Local energies of the spin-(½, 1) Ising chain with single-ion anisotropy and a field along x

Each cell n ∈ ℤ has spins aₙ and bₙ of lengths ½ and 1 (ħ = 1), and

H = Σₙ [−aᶻₙbᶻₙ − bᶻₙaᶻₙ₊₁ + (bᶻₙ)² − aˣₙ − bˣₙ].

Bound the ground-state energy per cell, e, by Barta's inequality with Jastrow functions.

Bounds are rounded outwards (lower ones down, upper ones and ⟨H⟩ up). Gaps come from the printed bounds.

No off-diagonal element in the z basis is positive. The ground state is then nonnegative, so for any ψ > 0, e is an average of the local energy Hψ/ψ per cell over configurations, and at least its minimum. For spins of length s and z component m, put ψ = φ Π √binomial(2s, s + m). A step from m to m ± 1 then contributes s ∓ m in place of a square root. A pattern lists the sites in the order a₁, b₁, a₂, … and repeats. In patterns, +, 0 and − are m = 1, 0 and −1.

For φ = 1 the local energy is −1.5 on ↑+, 0.5 on ↑−, −0.5 on ↑+↑− and −1 on ↑+↓0, and a search of all patterns finds nothing lower than −1.5.

For φ = Πₙ u^(2 (aᶻₙbᶻₙ + bᶻₙaᶻₙ₊₁)) v^((bᶻₙ)²), lowering aᶻₙ multiplies φ by u^(−2bᶻₙ₋₁ − 2bᶻₙ); lowering bᶻₙ, by u^(−2aᶻₙ − 2aᶻₙ₊₁) v^(−2bᶻₙ + 1) (with the values before the move).

pattern | local energy | at u = 6/5, v = 7/10
↑+ | −0.5u⁻⁴ − u⁻²v⁻¹ | −1.2332
↑0 | −0.5 − 0.5(u⁻²v + u²v) | −1.2471
↑− | 2 − u²v⁻¹ − 0.5u⁴ | −1.0939
↑+↑0 | −0.5(u⁻²v⁻¹ + u⁻²) − 0.25(u⁻²v + u²v) | −1.2168

Each piece of the local energy depends on at most three consecutive spins, so a configuration is a path through overlapping words, and the lowest is a cycle. The table shows a few, including the lowest from a search of them all, the pattern ↑0, so e ≥ −1.2471.

A matrix-product state of bond dimension 8 gives e ≤ −1.17704. Each row below optimizes one factor for every product of z components of its type and of even degree. Distances count places in the order above. The factors printed above were simplified, so a row of the same type can do better. A gap is the distance to −1.17704 as a fraction of that bound's depth below the infinite-temperature energy of 2/3.

products | factors | e ≥ | gap | some lowest patterns | ⟨H⟩ in ψ | time
one site | 1 | −1.5 | 18% | ↑+, ↓0 | −0.99999 | 0.01 s
pairs, distance ≤ 1 | 3 | −1.233 | 3.0% | ↑+, ↓+, ↓0 | −1.1750 | 0.01 s
pairs, distance ≤ 2 | 5 | −1.192 | 0.81% | ↑+, ↓+, ↑+↑0 | −1.17668 | 0.02 s
pairs, distance ≤ 3 | 7 | −1.190 | 0.70% | ↑+, ↓+, ↑+↑0 | −1.17690 | 0.03 s
pairs, distance ≤ 4 | 9 | −1.188 | 0.59% | ↑+↑0, ↑0↓0, ↑+↑0↑0 | −1.17684 | 0.1 s
pairs, distance ≤ 5 | 11 | −1.188 | 0.59% | ↓+, ↑+↑0, ↑0↓0 | not computed | 0.6 s
degree ≤ 4, distance ≤ 2 | 9 | −1.1845 | 0.40% | ↑+, ↓0, ↑+↑0 | −1.17692 | 0.04 s
degree ≤ 4, distance ≤ 3 | 19 | −1.1806 | 0.19% | ↑+, ↑0, ↓0 | −1.17702 | 0.1 s

So local energies and that state give −1.1806 ≤ e ≤ −1.17704. The lower bound comes from the optimized factors of the row “degree ≤ 4, distance ≤ 3”, by a separate certificate that is not printed. For comparison, locally translation-invariant density matrices on five spins give e ≥ −1.1781 (0.08 s), a gap of 0.00106, which is 3.4 times narrower than the 0.00356 of local energies. Altogether, with those density matrices, −1.1781 ≤ e ≤ −1.17704.